Band minimum with anisotropic spin–orbit coupling, in an oblique lattice with plane group p2

A spin-½ particle in the infinite plane has H = p² + 0.6 p₁σy − 0.3 p₂σx + V, where p₁ and p₂ are the components of −i∇ along ∇x and across it (on the side of ∇y), and

V = −0.2 C₁ + 0.3 C₂ + 0.1 C₃
C₁ = cos x
C₂ = cos y
C₃ = cos(x + y)

The coordinates are the phases bᵢ·r of the cell's reciprocal basis, so ∇² = ∂x² + 0.5∂x∂y + 1.5∂y², with energies in units of ħ²b₁²/2m. Reciprocal vectors G = (h, j) have integer entries, and |G|² = h² + 0.5hj + 1.5j². Bound its least energy E₁ over all Bloch vectors. Γ is the point k = 0.

Bounds are rounded outwards (lower ones down, upper ones up), and squared distances are rounded up. Percentages come from the printed numbers.

Term by term, V ≥ v = −(0.2×1 + 0.3×1 + 0.1×1) = −0.6. First bound E₀, the least energy of p² + V, whose eigenfunction is positive and so fully symmetric.

function | t = p² | mean square
f₁ = 1 | 0 | 1
f₂ = cos x | 1 | 1/2
f₃ = cos y | 1.5 | 1/2
f₄ = cos(x − y) | 2 | 1/2
f₅ = cos(x + y) | 3 | 1/2
f₆ = cos 2y | 6 | 1/2
f₇ = cos(x + 2y) | 8 | 1/2

C₁f₁ = f₂
C₂f₁ = f₃
C₃f₁ = f₅
Vf₁ = −0.2 f₂ + 0.3 f₃ + 0.1 f₅
C₁f₃ = (1/2) f₄ + (1/2) f₅
C₂f₃ = (1/2) f₁ + (1/2) f₆
C₃f₃ = (1/2) f₂ + (1/2) f₇
Vf₃ = 0.15 f₁ + 0.05 f₂ − 0.1 f₄ − 0.1 f₅ + 0.15 f₆ + 0.05 f₇

Orthogonal to f₁ and f₃, p² + V ≥ t + v ≥ 1 − 0.6 = 0.4. So E = −0.078 is a lower bound if the Schur complement of p² + V − E on f₁ and f₃ is nonnegative. Each other function lowers that by at most the product of its couplings over t + v − E, which leaves [[a, b], [b, c]], with
a = 0.078 − 0.02/0.478 − 0.005/2.478 ≥ 0.0341
c = 0.789 − 0.00125/0.478 − 0.005/1.478 − 0.005/2.478 − 0.01125/5.478 − 0.00125/7.478 ≥ 0.7787
|b| = |0.15 + 0.005/0.478 + 0.005/2.478| ≤ 0.1625
As a > 0 and ac ≥ b², E₀ ≥ −0.078. From above, f₁ + u f₃ has energy (0.3 u + 0.75 u²)/(1 + 0.5 u²), and u = −0.2 gives E₀ ≤ −0.029. More functions give −0.05438 ≤ E₀ ≤ −0.05437.

Without V the least energy is min [p² − 0.6 |p|] = −0.09, so E₁ ≥ −0.6900. Multiplying the minimizing spinor plane wave by that eigenfunction gives E₁ ≤ E₀ − 0.09 ≤ −0.1443. Completing squares, H = (p₁ + 0.3σy)² + (p₂ − 0.15σx)² − 0.1125 + V. A gauge field, even a matrix one, can't bring the kinetic energy below that of the spinor's modulus, so this diamagnetic inequality gives E₁ ≥ E₀ − 0.1125 ≥ −0.1669. Or give a share s of p² to the spin terms and the rest to V, and add the two parts' least energies. These rows include the best of s = 0.1, 0.2, …, 0.9:

s | spin part ≥ | lattice part ≥ | E₁ ≥
0.4 | −0.2250 | −0.0914 | −0.3164
0.6 | −0.1500 | −0.1346 | −0.2846
0.8 | −0.1125 | −0.2308 | −0.3433

V's symmetries, with the spin turned to match, and time reversal leave 1/2 of the zone, a polygon with corners (3/23, −12/23), (−3/23, 12/23), (14/23, −10/23), (9/23, 10/23) and (9/23, −13/23). Keep 78 spinor waves, and use H ≥ p² − 0.6 |p| − 0.6 on the rest, with |p| ≥ |G| − max |k|, in a Schur complement at energy 0.6, to get a lower matrix. Cut the domain into cells, and let μ be the lower matrix's least eigenvalue at k, which is at most the lowest band there. For any point c, μ − |k − c|² is concave in k, so its least value at the corners bounds the whole cell. With rounded entries, eight triangles give E₁ ≥ −0.1718:

corners | μ there | c | squared distance to c | least difference
(0, 0), (−3/23, 12/23), (9/23, 10/23) | −0.0683, 0.0492, 0.0416 | (0.14, 0.18) | 0.0808, 0.2022, 0.1926 | −0.1530
(3/23, −12/23), (0, 0), (6/23, −1/23) | 0.0492, −0.0683, −0.1423 | (0.23, −0.17) | 0.2131, 0.0767, 0.0270 | −0.1693
(3/23, −12/23), (14/23, −10/23), (6/23, −1/23) | 0.0492, 0.0416, −0.1423 | (0.23, −0.17) | 0.2131, 0.1985, 0.0270 | −0.1693
(3/23, −12/23), (14/23, −10/23), (9/23, −13/23) | 0.0492, 0.0416, 0.0416 | (0.38, −0.48) | 0.0702, 0.0606, 0.0106 | −0.0210
(6/23, −1/23), (0, 0), (9/46, 5/23) | −0.1423, −0.0683, −0.1016 | (0.24, 0.03) | 0.0078, 0.0626, 0.0505 | −0.1521
(6/23, −1/23), (9/46, 5/23), (9/23, 10/23) | −0.1423, −0.1016, 0.0416 | (0.3, 0.08) | 0.0269, 0.0321, 0.2134 | −0.1718
(6/23, −1/23), (1/2, 0), (9/23, 10/23) | −0.1423, −0.1102, 0.0416 | (0.3, 0.08) | 0.0269, 0.0416, 0.2134 | −0.1718
(6/23, −1/23), (14/23, −10/23), (1/2, 0) | −0.1423, 0.0416, −0.1102 | (0.35, −0.1) | 0.0103, 0.1918, 0.0450 | −0.1552

Ritz's value at about (0.300, −0.0002), found by the bisection below, gives E₁ ≤ −0.145982. The slack is the distance to the best upper bound, as a share of E₀ − E₁ ≈ 0.0916. Now bisect the worst cell repeatedly, each half keeping its parent's bound if that is better. Here the corner values and distances aren't rounded.

method | E₁ ≥ | slack | time
diamagnetic | −0.1669 | 23% | –
sharing, s = 0.6 | −0.2846 | 151% | –
three triangles | −0.3612 | 235% | 20 ms
eight triangles | −0.1698 | 26% | 73 ms
30 triangles | −0.14632 | 0.37% | 0.3 s
120 triangles | −0.145983 | 0.0011% | 1.3 s

So −0.145983 ≤ E₁ ≤ −0.145982. At Γ the band is at least −0.0683, so the minimum isn't there. The spin terms gain between 1.01 and 1.02 times what they do without V. At other couplings:

spin–orbit terms times | E₀ − E₁ | without V | a near-best k
0.5 | [0.0229, 0.0230] | 0.0225 | (0.15, −0.0007)
1 | [0.0916, 0.0917] | 0.0900 | (0.30, −0.0002)
1.5 | [0.2061, 0.2062] | 0.2025 | (0.48, 0.05)